Relaxation of a shock in a biased exclusion process with up to 2 particles a site

A particle hops from a site with a to a neighbour with b at rate u(a)v(b) times 4/5 to the right and 1/5 to the left, where u(1…2) = 1, 1 and v(0…1) = 3, 1. Detailed balance makes minus the generator similar to a symmetric H = Σhᵢ on the infinite chain. Bound Δ, the infimum of its positive spectrum over finite changes to the empty chain, the full chain and the kink that is empty on the left and full on the right.

All bounds are rounded outwards (lower ones down, upper ones up). The percentage width comes from the printed bounds, as does the percentage after “more than”, which is rounded up.

By occupations, minus the generator has these nonzero blocks on one bond:
01 10: [[3,−3], [−12,12]]/5, eigenvalues 0, 3
02 11 20: [[3,−3,0], [−4,5,−1], [0,−12,12]]/5, characteristic polynomial x(25x² − 100x + 87), eigenvalues 0, (10 − √13)/5, (10 + √13)/5
12 21: [[1,−1], [−4,4]]/5, eigenvalues 0, 1
The largest eigenvalue of any block is at most 3. The slowest blocks on two bonds are
002 011 020 101 110 200: [[3,−3,0,0,0,0], [−4,8,−1,−3,0,0], [0,−12,15,0,−3,0], [0,−12,0,15,−3,0], [0,0,−4,−12,17,−1], [0,0,0,0,−12,12]]/5, characteristic polynomial x(x − 1)(x − 3)²(25x² − 175x + 252), eigenvalues 0, 1, (35 − √217)/10, 3 (×2), (35 + √217)/10
012 021 102 111 120 201 210: [[4,−1,−3,0,0,0,0], [−4,7,0,−3,0,0,0], [−12,0,15,−3,0,0,0], [0,−4,−4,10,−1,−1,0], [0,0,0,−12,13,0,−1], [0,0,0,−12,0,15,−3], [0,0,0,0,−4,−12,16]]/5, eigenvalues 0, 0.904, 1.61, 2.33, 2.82, …
022 112 121 202 211 220: [[3,−3,0,0,0,0], [−4,6,−1,−1,0,0], [0,−4,5,0,−1,0], [0,−12,0,15,−3,0], [0,0,−4,−4,9,−1], [0,0,0,0,−12,12]]/5, characteristic polynomial x(5x − 7)(5x − 18)(25x³ − 125x² + 183x − 75), eigenvalues 0, 0.691, 7/5, 1.61, 2.70, …
122 212 221: [[1,−1,0], [−4,5,−1], [0,−4,4]]/5, eigenvalues 0, 3/5, 7/5

Upper bounds. A lone particle or hole has the band w(1 − (4/5)cos k), with w = 3 or 1, so Δ ≤ 1/5. A kink's sector has exactly one zero mode, so by min–max the second level of any truncation is at least Δ. The configurations …00122…, …001022…, …002122…, …0010022…, …0011122…, …0022122… give [[4,−3,−1,0,0,0], [−12,18,0,−3,−3,0], [−4,0,8,0,−3,−1], [0,−12,0,18,0,0], [0,−4,−4,0,14,0], [0,0,−4,0,0,8]]/5, whose lowest level is about 0.114 and whose second is at most 1.18. A droplet, a few particles in the empty chain or holes in the full one, has no zero mode, so its first level counts. It is taken up to translation, at k = 0. Keeping more and more configurations:
sector of | configurations kept | Δ ≤ | seconds, including any abandoned larger truncations
…0022… | 5, 19, 147 | 1.33, 0.674, 0.332 | 0.7
…00122… | 6, 22, 164 | 1.18, 0.651, 0.327 | 0.7
…00200… | 3, 5, 9, 15, 31 | 1.48, 1.18, 1.10, 1.09, 1.09 | 0.04
…002100… | 8, 19, 53, 134, 526 | 1.77, 1.49, 1.42, 1.42, 1.42 | 1
…22022… | 3, 5, 9, 15, 31 | 0.685, 0.509, 0.439, 0.416, 0.405 | 0.04
…220122… | 8, 19, 53, 134, 526 | 1.02, 0.789, 0.680, 0.639, 0.614 | 1

Lower bounds. Let εₘ be the least nonzero level of m consecutive terms with open ends. Terms more than 1 apart commute, so their products are ≥ 0, and ‖h‖ ≤ 3. Squaring the block and adding its translates, as Knabe did, then gives Δ ≥ (mεₘ − 3)/(m − 1), which no length below makes positive. More flexibly, a semidefinite program makes Σᵢⱼhᵢhⱼ/(m − |i − j|) − γΣhᵢ/m + Y⊗1 − 1⊗Y ≥ 0 on the block, where Y acts on the excited states of m − 1 terms, within each class of strings that they connect. Over all translates Y cancels and only distant products are missing, so H² ≥ γH and Δ ≥ γ.
m | largest matrix | εₘ ≥ | particles in it | unknowns in Y | γ | seconds
2 | 7 | 3/5 | 5 | 5 | 0.199999 | 0.05
3 | 19 | 0.4343 | 7 | – | not run | 0.01
4 | 51 | 0.3527 | 9 | – | not run | 0.02
5 | 141 | 0.3071 | 11 | – | not run | 0.07
6 | 393 | 0.2792 | 13 | – | not run | 0.6

At m = 2, setting Y = 0 costs under 0.1% of γ.

So 0.199999 ≤ Δ ≤ 1/5, a width of under 0.001% of the upper bound. No kink or droplet has a positive level more than 0.00050% below the lower of the lone particle's and hole's bands.